A particle in a convex quadrilateral

The vertices are A(0, 0), B(1, 0), C(5, 2) and D(1, 2). Bound the lowest eigenvalue λ of the continuum −∇² with hard walls.

Bounds are rounded outwards (lower ones down, upper ones up), and mean energies are rounded up. Gaps and errors come from the printed bounds.

Each side has a linear function d that vanishes on it, and a point's distance from it is d/|∇d|.

side | function | length | value at (3/2, 1) | length/distance
AB | d₁ = y | 1 | 1 | 1
BC | d₂ = 2y + 1 − x | 2√5 | 3/2 | 20/3
CD | d₃ = 2 − y | 4 | 1 | 4
DA | d₄ = 2x − y | √5 | 2 | 5/2

The area is S = 5, the perimeter P = 11.708, and the last column adds up to Q = 14.1667. As 2d₂ + 3d₃ + d₄ = 8, the inradius is R ≤ 8/(2√5 + 3 + √5) ≤ 0.8241. With j = 2.4048255… the first zero of J₀, the classical inequalities for convex regions give:

name | inequality | bound
Hersch | λ ≥ (π/2R)² | 3.633
Makai | λ ≥ (πP/4S)² | 3.382
Faber–Krahn | λ ≥ πj²/S | 3.633
Pólya–Szegő | λ ≤ j²Q/2S | 8.193
Pólya | λ ≤ (πP/2S)² | 13.53

Next, |∇ψ|² = (1/13)(2∂xψ + 3∂yψ)² + (1/13)(3∂xψ − 2∂yψ)². The longest chords in these directions are (2/3)×(2, 3) (between B and (7/3, 2)) and (4/7)×(3, −2) (between D and (19/7, 6/7)). On a chord t×v, the squared derivative along v costs at least π²/t², so λ ≥ π²(9/52 + 49/208) ≥ 4.033.

Barta's bound is the infimum of −∇²φ/φ for a positive φ. With φ = d₂ d₃^0.7 d₄^0.6 that ratio is

0.21/d₃² + 1.2/d₄² + 2.8/(d₂d₃) + 4.8/(d₂d₄) − 0.84/(d₃d₄).

Exact Bernstein coefficients on 17 triangles show it to be at least 3.35. At (1.5, 1.2), where d = (1.2, 1.9, 0.8, 1.8), it is 3.361. This bound is below Hersch's.

Crouzeix–Raviart elements prove λ₂ ≥ 9.85, so Temple's bound is mean − variance/(9.85 − mean). The trial states are d₁d₂d₃d₄ times a polynomial. The mean energy and variance below belong to the polynomial that is best for Temple, and Rayleigh's upper bound has its own.

degree | terms | mean | variance | Temple | Rayleigh | gap/Rayleigh | time
0 | 1 | 7.953 | 61.3 | no bound | 7.953 | – | 6 ms
1 | 3 | 6.139 | 10.14 | 3.406 | 6.024 | 43% | 7 ms
2 | 6 | 6.277 | 9.616 | 3.585 | 6.012 | 40% | 9 ms
4 | 15 | 6.107 | 3.075 | 5.285 | 5.758 | 8.2% | 20 ms
6 | 28 | 6.3727 | 2.61042 | 5.621 | 5.748 | 2.2% | 30 ms
8 | 45 | 6.497 | 2.716 | 5.686 | 5.7455 | 1.0% | 40 ms

Lehmann–Goerisch with 616 quintic finite-element functions gives 5.743961 ≤ λ ≤ 5.743965. Measured from the latter, Temple's error at degree 8 is about 38 times Rayleigh's. At B, with 153.4°, ψ grows as r^1.17, but these polynomials as r².